Free energy of polydisperse hard rods on the square lattice

Each edge of the infinite square lattice is empty (0) or carries a bond (1). A vertex has Boltzmann weight 3 with no bond; 1 with one bond or two bonds in line; and is otherwise forbidden. Bound κ = lim Z^(1/N), where Z sums these weights on a rectangle of N vertices, with the outgoing edges free. The free energy per vertex is −kT ln κ.

Bounds are rounded outwards (lower ones down, upper ones up), and the gaps between them come from the printed numbers.

Let λₙ and μₙ be the growth factors of Z per row on an open strip and on a cylinder, with rows of n vertices. Building Z column by column instead uses a matrix S that is symmetric, because the weights are mirror symmetric. Rayleigh's principle for S, with half of a strip as trial vector, gives κ^(n−m) ≥ λₙ/λₘ for even m < n, and tr Sⁿ gives κⁿ ≤ μₙ for even n (Calkin–Wilf).

Each growth factor is the top eigenvalue of a transfer matrix T, in which a row stands for the n edges that lead to the next. Rows equivalent under spatial symmetry form one class. Entry (i, j) sums the weights of all rows of class j that can follow one of class i. Rows that are forbidden, or that nothing can follow, are left out.

With no vertices a row is one free edge, so λ₀ = 2.
Strip of 1, on 0, 1: T = [6 1; 1 1], so λ₁ = (7 + √29)/2 ≈ 6.1926.
Strip of 2, on 00, 01, 11: T = [20 8 1; 4 5 1; 1 2 1] has the characteristic factor x³ − 26x² + 90x − 39, so λ₂ ≈ 21.987.
Cylinder of 2, joined both ways round, on 00, 01, 11: T = [12 6 1; 3 4 1; 1 2 1], so μ₂ = 14.
Strip of 3, on 000, 001, 010, 011, 101, 111: T = [68 28 16 8 3 1; 14 17 4 5 3 1; 16 8 16 8 1 1; 4 5 4 5 1 1; 3 6 1 2 3 1; 1 2 1 2 1 1] maps (233, 58, 68, 20, 15, 6) to (18767, 4671, 5461, 1615, 1206, 478), so 478/6 ≤ λ₃ ≤ 1615/20. Numerically, λ₃ ≈ 80.529.
Cylinder of 3, on 000, 001, 011, 111: T = [40 30 9 1; 10 16 7 1; 3 7 5 1; 1 3 3 1] maps (217, 68, 25, 10) to (10955, 3443, 1262, 506), so 1262/25 ≤ μ₃ ≤ 3443/68. Numerically, μ₃ ≈ 50.517.
Strip of 4, on 0000, 0001, 0010, 0011, 0101, 0110, 0111, 1001, 1011, 1111: T = [232 96 112 28 24 16 8 10 6 1; 48 58 26 17 15 4 5 10 6 1; 56 26 72 18 16 16 8 3 4 1; 14 17 18 15 7 4 5 3 4 1; 12 15 16 7 13 4 5 3 4 1; 16 8 32 8 8 16 8 1 2 1; 4 5 8 5 5 4 5 1 2 1; 10 20 6 6 6 1 2 10 6 1; 3 6 4 4 4 1 2 3 4 1; 1 2 2 2 2 1 2 1 2 1], so λ₄ ≈ 296.78.
Cylinder of 4, on 0000, 0001, 0011, 0101, 0111, 1111: T = [136 136 40 18 12 1; 34 63 26 12 10 1; 10 26 17 6 8 1; 9 24 12 10 8 1; 3 10 8 4 6 1; 1 4 4 2 4 1] maps (238, 75, 27, 25, 10, 4) to (44222, 13923, 5023, 4600, 1844, 740), so 4600/25 ≤ μ₄ ≤ 5023/27. Numerically, μ₄ ≈ 185.74.

Each eigenvalue lies between a Rayleigh quotient and the largest ratio (Tv)ᵢ/vᵢ of a positive vector (Collatz–Wielandt), and what follows uses those enclosures unrounded, or the exact values. The table skips some odd n, takes the best m, and gives the least gap so far in ln κ over the estimated entropy, Δ ≈ 0.576 per vertex.
n | m | κ ≥ | κ ≤ | gap/Δ | time
1 | 0 | 3.0962 | – | – | <0.01 s
2 | 0 | 3.3156 | 3.7417 | 21% | <0.01 s
3 | 2 | 3.6625 | – | 3.7% | <0.01 s
4 | 2 | 3.6739 | 3.6917 | 0.84% | <0.01 s
5 | 4 | 3.6898 | – | 0.089% | <0.01 s
6 | 4 | 3.69031 | 3.69097 | 0.031% | <0.01 s
8 | 6 | 3.690926 | 3.690950 | 0.0011% | <0.01 s
10 | 8 | 3.69094875 | 3.69094964 | 4.2×10⁻⁵% | <0.01 s
12 | 10 | 3.690949589 | 3.690949622 | 1.6×10⁻⁶% | 0.02 s

Altogether 1.3058837661 ≤ ln κ ≤ 1.3058837751. With all weights raised to the powers 1 ∓ 0.0002, μ₁₂ gives κ ≤ 3.690410811 and κ ≤ 3.691488584. As ln κ is convex in that power, chords to κ ≥ 3.690949589 bound its slope, the mean log weight per vertex: 0.72991 ≤ ⟨ln w⟩ ≤ 0.73011. So the entropy has 0.57577 ≤ ln κ − ⟨ln w⟩ ≤ 0.57598.